Rotating before bounding: the XY model in a field on a single bond

Each site has a spin ½ with Pauli matrices X, Y, Z, and a string is a product of these. Enclose the lowest eigenvalue E₀ of
  (a) H = 4X₁X₂ + Y₁Y₂ − Z₁ − Z₂
  (b) H = −X₁X₂ − 2Y₁Y₂ − 5Z₁ − 5Z₂
  (c) H = 3X₁X₂ + Y₁Y₂ − 3Z₁ − 3Z₂
  (d) H = −2X₁X₂ − 2Y₁Y₂ − Z₁ − Z₂

Bounds, including intermediate ones, are rounded outwards (lower ones down, upper ones up). Percentages come from the rounded numbers as printed.

(a) A sum Σ aP of mutually anticommuting strings squares to Σ a², so it is at least −√(Σ a²). Splitting the terms into such groups,
  −Z₁ + 4X₁X₂ ≥ −√(1 + 16) = −√17
  −Z₂ + Y₁Y₂ ≥ −√(1 + 1) = −√2
and E₀ ≥ −√2 − √17 ≥ −5.5374.

A unitary U = exp(iθG/2) keeps the spectrum but changes this bound, so G and θ can be chosen to improve it. A string P that anticommutes with G becomes U†PU = cP + i·sPG, where c = cos θ and s = sin θ. G = Y₁X₂ with c = 0.96, s = −0.28 sends
  4X₁X₂ → 3.84X₁X₂ + 1.12Z₁, Y₁Y₂ → 0.96Y₁Y₂ − 0.28Z₂, −Z₁ → −0.96Z₁ + 0.28X₁X₂, −Z₂ → −0.96Z₂ − 0.28Y₁Y₂
and gives H′ = 4.12X₁X₂ + 0.16Z₁ + 0.68Y₁Y₂ − 1.24Z₂.

Grouping again,
  0.16Z₁ + 0.68Y₁Y₂ ≥ −0.699
  4.12X₁X₂ − 1.24Z₂ ≥ −4.303
so E₀ ≥ −5.002.

For an upper bound, use the original H and take the state with X₁X₂ = Y₁Y₂ = −1. Only products of the fixed strings have nonzero means, so ⟨Z₁⟩ = ⟨Z₂⟩ = 0. This gives ⟨H⟩ = 4·(−1) − 1 = −5.

Hence −5.002 ≤ E₀ ≤ −5, a gap of 0.040% of the trial energy's depth below the spectrum's mean (at 0). Numerically (uncertified) E₀ ≈ −5.00000, so the lower bound has all of the slack.

(b) Grouping the terms,
  −5Z₁ − X₁X₂ ≥ −√(25 + 1) = −√26
  −5Z₂ − 2Y₁Y₂ ≥ −√(25 + 4) = −√29
and E₀ ≥ −√26 − √29 ≥ −10.4842.

G = Y₁X₂ with c = 0.6, s = 0.8 sends
  −X₁X₂ → −0.6X₁X₂ + 0.8Z₁, −2Y₁Y₂ → −1.2Y₁Y₂ − 1.6Z₂, −5Z₁ → −3Z₁ − 4X₁X₂, −5Z₂ → −3Z₂ + 4Y₁Y₂
and gives H′ = −4.6X₁X₂ − 2.2Z₁ + 2.8Y₁Y₂ − 4.6Z₂.

Grouping again,
  −2.2Z₁ + 2.8Y₁Y₂ ≥ −3.561
  −4.6X₁X₂ − 4.6Z₂ ≥ −6.506
so E₀ ≥ −10.067.

For an upper bound, use the original H and take the state (unnormalized, with Z = 1 on ↑):
  |↑↑⟩ on sites 1 and 2, with ⟨Z₁⟩ = ⟨Z₂⟩ = 1, ⟨X₁X₂⟩ = ⟨Y₁Y₂⟩ = 0
This gives ⟨H⟩ = −5 − 5 = −10.

Hence −10.067 ≤ E₀ ≤ −10, a gap of 0.67% of the trial energy's depth below the spectrum's mean (at 0). Numerically E₀ ≈ −10.0499, so the upper bound has 74% of the slack.

(c) Grouping the terms,
  −3Z₁ + 3X₁X₂ ≥ −√(9 + 9) = −3√2
  −3Z₂ + Y₁Y₂ ≥ −√(9 + 1) = −√10
and E₀ ≥ −3√2 − √10 ≥ −7.4050.

G = Y₁X₂ with c = 0.6, s = 0.8 sends
  3X₁X₂ → 1.8X₁X₂ − 2.4Z₁, Y₁Y₂ → 0.6Y₁Y₂ + 0.8Z₂, −3Z₁ → −1.8Z₁ − 2.4X₁X₂, −3Z₂ → −1.8Z₂ + 2.4Y₁Y₂
and gives H′ = −0.6X₁X₂ − 4.2Z₁ + 3Y₁Y₂ − Z₂.

Grouping again,
  −4.2Z₁ + 3Y₁Y₂ ≥ −5.162
  −0.6X₁X₂ − Z₂ ≥ −1.167
so E₀ ≥ −6.329.

For an upper bound, use the original H and take the state:
  6|↑↑⟩ − |↓↓⟩ on sites 1 and 2, with ⟨Z₁⟩ = ⟨Z₂⟩ = 35/37, ⟨X₁X₂⟩ = −12/37, ⟨Y₁Y₂⟩ = 12/37
This gives ⟨H⟩ = 3·(−12/37) + 12/37 − 3·(35/37) − 3·(35/37) = −234/37 ≤ −6.3243.

Hence −6.329 ≤ E₀ ≤ −6.3243, a gap of 0.074% of the trial energy's depth below the spectrum's mean (at 0). Numerically E₀ ≈ −6.32456, so the lower bound has 94% of the slack.

(d) Grouping the terms,
  −Z₁ − 2X₁X₂ ≥ −√(1 + 4) = −√5
  −Z₂ − 2Y₁Y₂ ≥ −√(1 + 4) = −√5
and E₀ ≥ −2√5 ≥ −4.4722.

G = Y₁X₂ with c = 0.6, s = −0.8 sends
  −2X₁X₂ → −1.2X₁X₂ − 1.6Z₁, −2Y₁Y₂ → −1.2Y₁Y₂ + 1.6Z₂, −Z₁ → −0.6Z₁ + 0.8X₁X₂, −Z₂ → −0.6Z₂ − 0.8Y₁Y₂
and gives H′ = −0.4X₁X₂ − 2.2Z₁ − 2Y₁Y₂ + Z₂.

Grouping again,
  −2.2Z₁ − 2Y₁Y₂ ≥ −2.974
  −0.4X₁X₂ + Z₂ ≥ −1.078
so E₀ ≥ −4.052.

For an upper bound, use the original H and take the state with X₁X₂ = Y₁Y₂ = 1. Then ⟨Z₁⟩ = ⟨Z₂⟩ = 0. This gives ⟨H⟩ = −2 − 2 = −4.

Hence −4.052 ≤ E₀ ≤ −4, a gap of 1.3% of the trial energy's depth below the spectrum's mean (at 0). Numerically E₀ ≈ −4.0000, so the lower bound has all of the slack.